Casimir bounds for Cr₈Ni₄ as a polyhedron of 12 triangles and 4 quadrilaterals

Sites 1, 3, 4, 6, 7, 9, 10, 11 are Cr³⁺ (s = 3/2); sites 2, 5, 8, 12 are Ni²⁺ (s = 1). H = Σ J Sᵢ·Sⱼ over 26 bonds (model values, cm⁻¹):
J = 16 on 1–4, 1–8, 3–4, 3–5, 5–6, 5–7, 5–11, 6–7, 6–8, 7–8, 8–9, 9–10, 10–11
J = 8 on 1–2, 2–3, 2–4, 2–6, 4–5, 4–8, 4–10, 5–10, 7–12, 8–10, 9–12, 10–12, 11–12
Bound E₀, the lowest of its 5,308,416 energies, by splitting H into solvable pieces.

Bounds are rounded outwards (lower ones down, upper ones up). Gaps, the slack and its shares come from the printed numbers.

If H is a sum of pieces, E₀ is at least the sum of their lowest eigenvalues. S(A) sums the spins on the sites A, so S(A)² = Σ s(s+1) + 2Σ Sᵢ·Sⱼ. Two such spins of sizes a and b, coupled to c (written a ⊗ b → c), have S(A)·S(B) = [c(c+1) − a(a+1) − b(b+1)]/2. Images are under the 4 symmetries generated by (1 3)(5 8)(9 11) and (1 9)(2 12)(3 11)(4 10)(6 7).

Minimizing each bond, E₀ ≥ −12×8×1×(3/2 + 1) − 5×16×(3/2)×(3/2 + 1) − 8×16×1×(3/2 + 1) − 8×(3/2)×(3/2 + 1) = −890. That would need S₄·S(1,2,3,5,8,10) = −3×3.75 − 3×2.5 = −18.75, below its minimum −12.75.

A star is a site with some of its neighbours. A linear program shares the couplings among stars:
  4 S₄·S(1,2,3,5,8,10) ≥ −4×(3/2)×(15/2 + 1) = −51; likewise S₁₀·S(4,5,8,9,11,12)
  4 S₅·S(3,4,6,7,11) ≥ −4×1×(15/2 + 1) = −34; likewise S₅·S(3,6,7,10,11), S₈·S(1,4,6,7,9) and S₈·S(1,6,7,9,10)
  8 S₆·S(2,5,7,8) ≥ −8×(3/2)×(9/2 + 1) = −66; likewise S₇·S(5,6,8,12)
  8 S₁·S(2,4,8) ≥ −8×(3/2)×(7/2 + 1) = −54; likewise S₃·S(2,4,5), S₉·S(8,10,12) and S₁₁·S(5,10,12)
  4 S₄·S(1,2,3) ≥ −4×(3/2)×(4 + 1) = −30; likewise S₁₀·S(9,11,12)
Pairs in several pieces get their full J: 8 + 2×4 = 16 on 1–4, 1–8, 5–6; 2×4 = 8 on 2–4, 4–5, 4–10; 2×8 = 16 on 6–7 (and pairs equivalent by symmetry). So E₀ ≥ −2×51 − 4×34 − 2×66 − 4×54 − 2×30 = −646. No weights do better: ⟨Sᵢ·Sⱼ⟩ = −2 on 1–2; −3 on 1–4; −1.75 on 1–8, 5–6; −1.5 on 2–4, 2–6, 4–5; −2.25 on 4–10; −3.25 on 6–7 (and images) obeys all such inequalities at this energy. But it makes S(5,6,7)² = 9.5 + 2×(−2×1.75 − 3.25) = −4, below its minimum 0.

Adding triangles:
  8 S₅·S(3,6,7,11) ≥ −8×1×(6 + 1) = −56; likewise S₈·S(1,6,7,9)
  4 S₄·S(1,3,10) ≥ −4×(3/2)×(9/2 + 1) = −33; likewise S₁₀·S(4,9,11)
  2 S(1,2,4)² ≥ 0; likewise S(2,3,4)², S(9,10,12)² and S(10,11,12)²
  4 S(1,4,8)² ≥ 0; likewise S(3,4,5)², S(5,10,11)² and S(8,9,10)²
  4 S₂·S(1,6) ≥ −4×1×(3 + 1) = −16; likewise S₂·S(3,6), S₁₂·S(7,9) and S₁₂·S(7,11)
  4 S(5,6,7)² ≥ 0; likewise S(6,7,8)²
Pairs in several pieces get their full J: 2×4 = 8 on 1–2, 2–4, 2–6, 4–10; 8 + 2×4 = 16 on 1–4; 2×8 = 16 on 1–8, 5–6, 6–7 (and pairs equivalent by symmetry). Subtract the squares' s(s+1) terms, 32×2 + 64×3.75 = 304. So E₀ ≥ −2×56 − 2×33 − 4×16 − 304 = −546. Bicliques such as S(5,8)·S(4,6,7,10) gain nothing.

Any state's mean energy bounds E₀ from above. A collinear state with 2, 4, 5, 8, 10, 12 down frustrates 2–4, 4–5, 4–8, 4–10, 5–10, 6–7, 8–10, 10–12 and gives −4×36 − 8×24 − 6×12 + 6×12 + 18 + 36 = −282. In a coupled state Sᵢ acts as gᵢS(A) (projection theorem), with g = 1 at first. Joining A to B adds the energy K times the product S(A)·S(B), where K = Σ J gᵢgⱼ over the bonds between them:
  Align S(1,3) to 3: g = 1/2.
  Align S(9,11) to 3: g = 1/2.
  S(1,3) with S₄, 3 ⊗ 3/2 → 3/2: product (3.75 − 12 − 3.75)/2 = −6, K = 2×16×(1/2) = 16, energy −96; g scales by (12 − 6)/3.75 = 8/5 and −3/5.
  S(1,3,4) with S₆, 3/2 ⊗ 3/2 → 3: product (12 − 3.75 − 3.75)/2 = 2.25, K = 0, energy 0; g scales by 1/2 and 1/2.
  S(1,3,4,6) with S₂, 3 ⊗ 1 → 2: product (6 − 12 − 2)/2 = −4, K = 2×8×(2/5) + 8×(−3/10) + 8×(1/2) = 8, energy −32; g scales by (12 − 4)/6 = 4/3 and −1/3.
  S(9,11) with S₁₀, 3 ⊗ 3/2 → 3/2: product (3.75 − 12 − 3.75)/2 = −6, K = 2×16×(1/2) = 16, energy −96; g scales by (12 − 6)/3.75 = 8/5 and −3/5.
  S₇ with S(9,10,11), 3/2 ⊗ 3/2 → 3: product (12 − 3.75 − 3.75)/2 = 2.25, K = 0, energy 0; g scales by 1/2 and 1/2.
  S(7,9,10,11) with S₁₂, 3 ⊗ 1 → 2: product (6 − 12 − 2)/2 = −4, K = 8×(1/2) + 2×8×(2/5) + 8×(−3/10) = 8, energy −32; g scales by (12 − 4)/6 = 4/3 and −1/3.
  S(1,2,3,4,6) with S(7,9,10,11,12), 2 ⊗ 2 → 4: product (20 − 6 − 6)/2 = 4, K = 8×(−2/5)×(−2/5) + 16×(2/3)×(2/3) = 1888/225, energy 7552/225; g scales by 1/2 and 1/2.
  S(1,2,3,4,6,7,9,10,11,12) with S₅, 4 ⊗ 1 → 3: product (12 − 20 − 2)/2 = −5, K = 2×16×(4/15) + 2×8×(−1/5) + 2×16×(1/3) = 16, energy −80; g scales by (20 − 5)/12 = 5/4 and −1/4.
  S(1…7,9,10,11,12) with S₈, 3 ⊗ 1 → 2: product (6 − 12 − 2)/2 = −4, K = 2×16×(1/3) + 2×8×(−1/4) + 2×16×(5/12) = 20, energy −80.
So E₀ ≤ −2×96 − 2×32 + 7552/225 − 2×80 < −382.43, with S = 2.

method | certified E₀ | relative gap to −404.81
26 bonds | ≥ −890.00 | 120%
+ 288 stars | ≥ −646.00 | 60%
+ 12 triangles | ≥ −546.00 | 35%
+ 35 bicliques | ≥ −546.00 | 35%
+ mixtures of S(A)², S(B)², S(A)·S(B) on pairs, ≤ 6 connected sites, stars or bicliques (0.2 s) | ≥ −446.47 | 10%
SDP, ⟨O†O⟩ ≥ 0 for O linear in the spins (24 moments, <0.1 s) | ≥ −557.38 | 38%
SDP, O quadratic (651 moments, 0.4 s) | ≥ −413.48 | 2.1%
collinear | ≤ −282.00 | 30%
coupled | ≤ −382.43 | 5.5%
matrix-product state (80 multiplets kept, S = 1, 2 s) | ≤ −404.81 | 0

Uncertified ⟨Sᵢ·Sⱼ⟩, averaged over images, in the matrix-product state (coupled state in brackets): −1.58 (−1.60) on 1–2, −2.85 (−3.00) on 1–4, −1.27 (−1.33) on 1–8, 1.08 (1.20) on 2–4, −1.74 (−2.00) on 2–6, 0.57 (1.00) on 4–5, −1.10 (0.64) on 4–10, −1.11 (−1.67) on 5–6, −1.15 (1.78) on 6–7. The last split's slack, −404.81 + 546 = 141.19, divides among its pieces by how far their means in that state (from unrounded correlations) exceed their minima:
piece | mean | minimum | share with images
4 S(1,4,8)² | 9.6 | 0 | 27%
8 S₅·S(3,6,7,11) | −38 | −56 | 25%
2 S(1,2,4)² | 5.6 | 0 | 16%
4 S(5,6,7)² | 11 | 0 | 16%
4 S₄·S(1,3,10) | −27.2 | −33 | 8%
4 S₂·S(1,6) | −13.3 | −16 | 8%